Zero-point isotope shift between ³¹P¹⁴N⁻ and ³¹P¹⁵N⁻

The ²Π state of ³¹P¹⁴N⁻, not rotating and with electron spin ignored, is modelled in cm⁻¹ on the whole line by

H = −7.70915 d²/dx² + V, V = 45050y² + 5000y³ + 1200y⁴ − 5400y⁵, y = 1 − e⁻ˣ < 1.

Here x = 2.1(r − 1.544) for a bond length r in Å, and the reduced mass 9.64336 u gives the kinetic coefficient K = 7.70915. V was fitted to B3LYP/def2-TZVPPD energies from 1.35 to 1.85 Å (rms error 7 cm⁻¹ about its unrounded minimum) and made to keep a single well outside that range; the rounded numbers define H.

For ³¹P¹⁵N⁻ (reduced mass 10.106 u) V is the same and K = 7.35624. With E(K) the lowest eigenvalue, bound Δ = E(7.70915) − E(7.35624), and the rms spread of r in ³¹P¹⁴N⁻. All claims are about this model, not about experiment.

Bounds, including derived ones and any figure marked "at least", are rounded outwards (lower ones down, upper ones up). Percentages of Δ come from the printed bounds, and ⟨V⟩ is the printed upper bound less the kinetic energy.

Sturm's theorem gives V ≥ 43645(y + 0.00068)² − 0.61, a Morse curve, so at each K used below

E(K) ≥ 1.00068√(43645K) − K/4 − 0.61.

This is 577.91 for ³¹P¹⁴N⁻ and 564.56 for ³¹P¹⁵N⁻. The state exp(−px − be⁻ˣ) has kinetic energy Kp/2. For ³¹P¹⁴N⁻, p = 76.08 and b = 76.5 give 293.2561 and ⟨V⟩ ≈ 294.4615, so E ≤ 587.7176, with energy variance 36.38. For ³¹P¹⁵N⁻, p = 77.88 and b = 78.3 give 286.4520 and ⟨V⟩ ≈ 287.6916, so E ≤ 574.1436, with energy variance 33.80. From V ≥ 43800(y + 0.002)² − 6, the next levels are at least 1723 and 1683. Temple's inequality subtracts 36.38/1135.3 and 33.80/1108.9, leaving the lower bounds 587.6854 and 574.1131.

Subtracting gives 3 ≤ Δ ≤ 24 with the Morse bound. But H is linear in K, so E(K) is concave, and the slope Δ/0.35291 lies between those of chords reaching a distance h further out on either side, to fictitious masses. Errors in E are then multiplied by 0.35291/h, while curvature costs more as h grows. With h = 4, the Morse formula gives E(11.70915) ≥ 711.82 and E(3.35624) ≥ 381.54, so

(711.82 − 587.7176)/4 ≤ Δ/0.35291 ≤ (574.1436 − 381.54)/4, or 10.9 ≤ Δ ≤ 17.0.

The table repeats this with three grades of bound on E, each also calculated at the fictitious masses. The last multiplies the trial state by a sextic in y (6 ms per mass), which gives [587.707388, 587.707390] and [574.133938, 574.133939] for the two real ones.

Δ from | Morse | Temple | Temple, 7 functions
subtraction | [3, 24] | [13.541, 13.605] | [13.573449, 13.573452]
h = 4 | [10.9, 17.0] | [12.0, 16.5] | [12.0, 16.5]
h = 1 | [9.3, 17.4] | [12.9, 14.3] | [13.0, 14.3]
h = 0.3 | [1, 25] | [13.24, 13.92] | [13.28, 13.88]
h = 0.07 | [−37, 62] | [13.22, 13.92] | [13.38, 13.77]
h = 0.01 | [−334, 352] | [12.2, 14.8] | [13.41, 13.74]

With the Morse bound, chords at h = 4 narrow the width from 155% of Δ to 45%. With Temple's, subtraction (0.47% of Δ) beats the best chords (5.0%, at h = 0.3). With 7 functions, subtraction (2.2×10⁻⁵% of Δ) beats the best chords (2.4%, at h = 0.01). The table's best ends give 13.573449 ≤ Δ ≤ 13.573452 cm⁻¹. The harmonic rule √45050·(√7.70915 − √7.35624) = 13.6470 is too high by at least 0.073; less the Morse term 0.35291/4 it is 13.5588, too low by at least 0.014.

The slope dE/dK is ⟨−d²/dx²⟩. Chords to K = 7.70915 ± 0.008, with 11 functions, put it between 38.0038 and 38.0238, so Heisenberg's inequality gives Var x ≥ 1/(4·38.0238). In the other direction, the sum rule Σₙ(Eₙ − E₀)|x₀ₙ|² = 7.70915 gives Var x ≤ 7.70915/(E₁ − E₀). From V ≥ 44000(y + 0.003)² − 13, E₂ ≥ 2859, and Lehmann's method with 10 functions proves E₁ − E₀ ≥ 1165.99. Dividing by the scale 2.1 Å⁻¹, the rms spread of r in ³¹P¹⁴N⁻ lies in [3.861, 3.873] pm. A grid solution has 3.867 pm, with 0.53% of the sum rule beyond n = 1 (both uncertified). The harmonic value 3.85118 pm is too low by at least 0.0098 pm.

Gaps and ratios use the printed bounds unless stated. Intermediate decimals and uncertified values are each rounded from full precision, but the Morse term is subtracted from the harmonic rule as printed.